A moment hierarchy for spins 1 on a polyhedron of 4 triangles, 2 quadrilaterals, 4 pentagons and 8 hexagons

All 28 sites have spin s = 1. H = Σ J Sᵢ·Sⱼ over 44 bonds:
J = 1 on the path 1–2–…–28, 1–20, 1–21, 2–25, 3–18, 4–17, 5–25, 6–8, 7–16, 8–10, 9–26, 11–15, 12–27, 13–28, 14–22, 15–19, 21–23, 24–28
It has 2.3×10¹³ states and 8 site symmetries. Enclose its ground-state energy E₀.

Bounds are rounded outwards (lower ones down, upper ones up). Gaps and percentages come from the printed bounds.

Luttinger–Tisza. As a matrix, J + diag(μ) ⪰ 0 for μ = 2.04 on {1,6,7,9,10,20,22,23}, 2.6 on {2,5,11,14,16,19,24,26}, 2.62 on {3,4,12,13,17,18,27,28}, 1.87 on {8,21} and 3.23 on {15,25}. Then H + ½Σ μSᵢ² is a sum of squares, and E₀ ≥ −½Σ μ s(s+1) = −½(8×2.04×2 + 8×2.6×2 + 8×2.62×2 + 2×1.87×2 + 2×3.23×2) ≥ −68.280. With s² instead, unentangled states have ⟨H⟩ ≥ −34.140.

Or split H into solvable pieces and their symmetry images, and add up the minima. S(A) sums the spins on the sites A:
  S₂·S(1,3,25) ≥ −1×(3 + 1) = −4 [8 images]
  S(3,17)·S(4,18) ≥ −2×(2 + 1) = −6; likewise S(12,28)·S(13,27)
  0.5 S(1,20,21)² ≥ 0; likewise S(6,7,8)², S(8,9,10)² and S(21,22,23)²
Subtract the squares' s(s+1) terms, 6×2 = 12. So E₀ ≥ −8×4 − 2×6 − 12 = −56. Luttinger–Tisza's optimum would make S(3,17)·S(4,18) ≈ −7.3, below its minimum.

Singlets on 1–2, 3–18, 4–17, 5–25, 6–8, 7–16, 9–26, 10–11, 12–27, 13–28, 14–22, 15–19, 20–21, 23–24 give E₀ ≤ −14×2 = −28.

Matrix-product states of spin 0 keeping 10, 30, 100 and 300 multiplets (77 s) certify E₀ ≤ −42.869, −44.414, −44.925 and −45.040. From below, minimize ⟨H⟩ over moments that obey ⟨O†O⟩ ≥ 0 for O in a growing span of operators, and two commutator conditions that any ground state meets. Quadratics are Sᵢ·Sⱼ, Sᵢ×Sⱼ and the symmetric traceless tensors SᵢᵃSⱼᵇ (also with i = j). Gaps are relative to the best trial energy, −45.040:
  the identity and the 28 spins, which is Luttinger–Tisza with the best μ (60 moments, <0.1 s): E₀ ≥ −68.089, gap 51%
  + quadratics on the 44 bonds (654 moments, 0.5 s): E₀ ≥ −48.169, gap 6.9%
  + ⟨[H, Sᵢ·Sⱼ×Sₖ]⟩ = 0 on connected sites, where it needs no new moments (654 moments, 0.5 s): no gain at this precision
  + ⟨[O†, [H, O]]⟩ ≥ 0 on bonds (663 moments, 1 s): E₀ ≥ −48.156, gap 6.9%
So −1.7199 ≤ E₀/28 ≤ −1.6085. Entanglement gains at least −34.14 + 45.04 = 10.9, and the enclosure's width, 3.116, is 29% of that.

The quadratics gain 19.92 in reaching −48.169. That bound falls to −51.176 (15% of the gain lost) without Sᵢ·Sⱼ, falls to −64.500 (82% of the gain lost) without Sᵢ×Sⱼ and barely changes without the tensors.

Uncertified mean ⟨Sᵢ·Sⱼ⟩ in the last relaxation (trial state in brackets), for 64 of the 378 pairs:
  distance 1: −1.396 (−1.369) on 8 pairs like 1–2, −0.845 (−0.797) on 4 pairs like 1–20, −0.779 (−0.675) on 8 pairs like 1–21, −1.103 (−0.984) on 8 pairs like 2–3, −1.054 (−0.973) on 8 pairs like 2–25, −1.200 (−1.117) on 4 pairs like 3–4, −1.329 (−1.343) on 4 pairs like 3–18
  distance 2: 0.746 (0.640) on 8 pairs like 1–3
  distance 3: −0.320 (−0.267) on 8 pairs like 1–4
  distance 4: 0.223 (0.175) on 4 pairs like 1–6
The pieces' gap of 24% arises as the trial state's unrounded correlations give S₂·S(1,3,25) ≈ −3.33 against −4, S(3,17)·S(4,18) ≈ −4.9 against −6 and 0.5 S(1,20,21)² ≈ 0.85 against 0.

With ⟨H⟩ at most the trial energy, quadratics and commutators certify that in any ground state ⟨Sᵢ·Sⱼ⟩, averaged over the 8 pairs like 1–21, is in [−1.22, −0.059], out of [−2, 1]. Likewise S(S+1) ≤ 82.8, so the total spin is at most 8.